Lowest level of a polyomino of 16 squares with repulsive walls

· A B · ·
· C D E F
G H I J K
L M N O ·
· P · · ·

In the union of these 16 unit squares, a particle has the energy ∫|∇ψ|² + ∮αψ², so that ∂ψ/∂n + αψ = 0 on the boundary. Here α = 3 on every wall. Bound the lowest eigenvalue λ, in the continuum. Also bound s = ∫ψ² over the walls with α = 3, for the normalized ground state.

Bounds are rounded outwards (lower ones down, upper ones up). Gaps and the bounds on s come from the printed numbers.

A constant ψ gives λ ≤ (3×20)/16 = 15/4. Along a straight run of squares, the energy per unit probability is at least the lowest level of an interval with the same length and end coefficients.

direction | runs | length | α at the ends | level ≥
along x | AB | 2 | 3, 3 | 1.421
along x | CDEF, LMNO | 4 | 3, 3 | 0.455
along x | GHIJK | 5 | 3, 3 | 0.308
along x | P | 1 | 3, 3 | 3.906
along y | ACHMP | 5 | 3, 3 | 0.308
along y | BDIN | 4 | 3, 3 | 0.455
along y | EJO | 3 | 3, 3 | 0.741
along y | FK, GL | 2 | 3, 3 | 1.421

No square's two runs are cheaper than H's, so slicing gives λ ≥ 0.616.

From above, try a piecewise bilinear ψ with these corner values:

 ·  1  3  1  ·  ·
 ·  4 12  7  4  1
 1  7 19 19 11  3
 3 12 18 17  6  1
 1  4  5  5  1  ·
 ·  0  0  ·  ·  ·

Summed over A to P, ∫|∇ψ|² = (402 + 420 + 766 + 604 + 748 + 328 + 420 + 546 + 16 + 624 + 336 + 402 + 760 + 940 + 820 + 124)/6 = 1376 and ∫ψ² = (1092 + 1398 + 4348 + 7606 + 4150 + 970 + 1398 + 7320 + 11998 + 6630 + 1158 + 1092 + 3796 + 5026 + 2290 + 244)/36 = 1681. The integral of ψ² is 674/3 where α = 3. So λ ≤ 50/41 ≤ 1.220.

Hersch's method gives each shared edge its own number p, and adds p∫ψ² over that edge to the energy on one side and −p∫ψ² on the other, which changes nothing in total. Each square then separates into intervals with these Robin coefficients at their ends (α at walls), and λ is at least the lowest square's level. The table gives each interval's two coefficients and its ground state, with rounded constants and coordinates measured within the square, and adds up the exact levels, each rounded down.

square | x ends: ground state | y ends: ground state | level ≥
A | (3, −0.28): sin(0.977x + 0.31) | (−0.69, 3): sin(0.368(1−y) + 0.12) | 0.954 + 0.135 = 1.089
B | (0.28, 3): sin(1.35(1−x) + 0.42) | (−1.05, 3): sinh(0.861(1−y) + 0.30) | 1.827 − 0.741 = 1.086
C | (3, −0.24): sin(1.01x + 0.33) | (−0.37, 0.69): sin(0.242(1−y) + 0.34) | 1.025 + 0.058 = 1.083
D | (0.24, 0.42): cos(0.787x − 0.30) | (−0.22, 1.05): sin(0.683(1−y) + 0.58) | 0.618 + 0.465 = 1.083
E | (−0.42, 0.73): sin(0.0555(1−x) + 0.076) | (−0.2, 3): sin(1.05(1−y) + 0.34) | 0.003 + 1.094 = 1.097
F | (−0.73, 3): sin(0.213(1−x) + 0.071) | (−0.23, 3): sin(1.02(1−y) + 0.33) | 0.045 + 1.042 = 1.087
G | (3, −1.01): sinh(0.797x + 0.27) | (0.21, 3): sin(1.32(1−y) + 0.41) | −0.636 + 1.731 = 1.095
H | (1.01, −0.22): sin(0.668x + 0.58) | (0.31, 0.37): cos(0.802y − 0.37) | 0.446 + 0.642 = 1.088
I | (0.22, 0.3): cos(0.705x − 0.30) | (0.41, 0.22): cos(0.769y − 0.49) | 0.496 + 0.590 = 1.086
J | (−0.3, 1.02): sin(0.577(1−x) + 0.51) | (0.65, 0.2): cos(0.869y − 0.64) | 0.332 + 0.754 = 1.086
K | (−1.02, 3): sinh(0.813(1−x) + 0.28) | (3, 0.23): sin(1.33y + 0.42) | −0.662 + 1.758 = 1.096
L | (3, −0.74): sin(0.151x + 0.050) | (3, −0.21): sin(1.04y + 0.33) | 0.022 + 1.077 = 1.099
M | (0.74, −0.07): cos(0.709x − 0.81) | (1.71, −0.31): sin(0.765y + 0.42) | 0.502 + 0.585 = 1.087
N | (0.07, 0.33): cos(0.610x − 0.11) | (3, −0.41): sin(0.844y + 0.27) | 0.372 + 0.713 = 1.085
O | (−0.33, 3): sin(0.929(1−x) + 0.30) | (3, −0.65): sin(0.472y + 0.16) | 0.863 + 0.222 = 1.085
P | (3, 3): sin(1.98x + 0.58) | (3, −1.71): sinh(1.68y + 0.63) | 3.906 − 2.811 = 1.095

Hence λ ≥ 1.083, set by C and D. Subdividing tightens this. Each row below uses the optimal p on its grid for the lower bound, and Rayleigh–Ritz with piecewise biquadratic functions for the upper one. Graded parts grow as 1:3:5:… from both ends.

parts per side | numbers p | functions | lower | upper | gap/upper | time
1 | 22 | 85 | 1.088 | 1.111 | 2.1% | 8 ms
2 equal | 108 | 297 | 1.0993 | 1.1082 | 0.80% | 20 ms
4 graded | 472 | 1105 | 1.1050 | 1.1076 | 0.23% | 40 ms
8 graded | 1968 | 4257 | 1.10677 | 1.10745 | 0.061% | 0.2 s
16 graded | 8032 | 16705 | 1.10726 | 1.10745 | 0.017% | 0.8 s

If α = 3 is changed to β, the old ground state shows that the new level is at most 1.10745 + (β − 3)s.

β | lower | upper | hence
1.5 | 0.86043 | 0.86056 | s ≤ 0.165
2.7 | 1.0728 | 1.0732 | s ≤ 0.116
3.3 | 1.1369 | 1.1373 | s ≥ 0.0981
4.5 | 1.2252 | 1.2258 | s ≥ 0.0785

The best biquadratic trial state has s = 0.106, with 19.3% along the bottom of NO, 16.9% along the left of AC, 15.9% along the top of EF, 7.2% along the right of O and 40.7% along the other ten.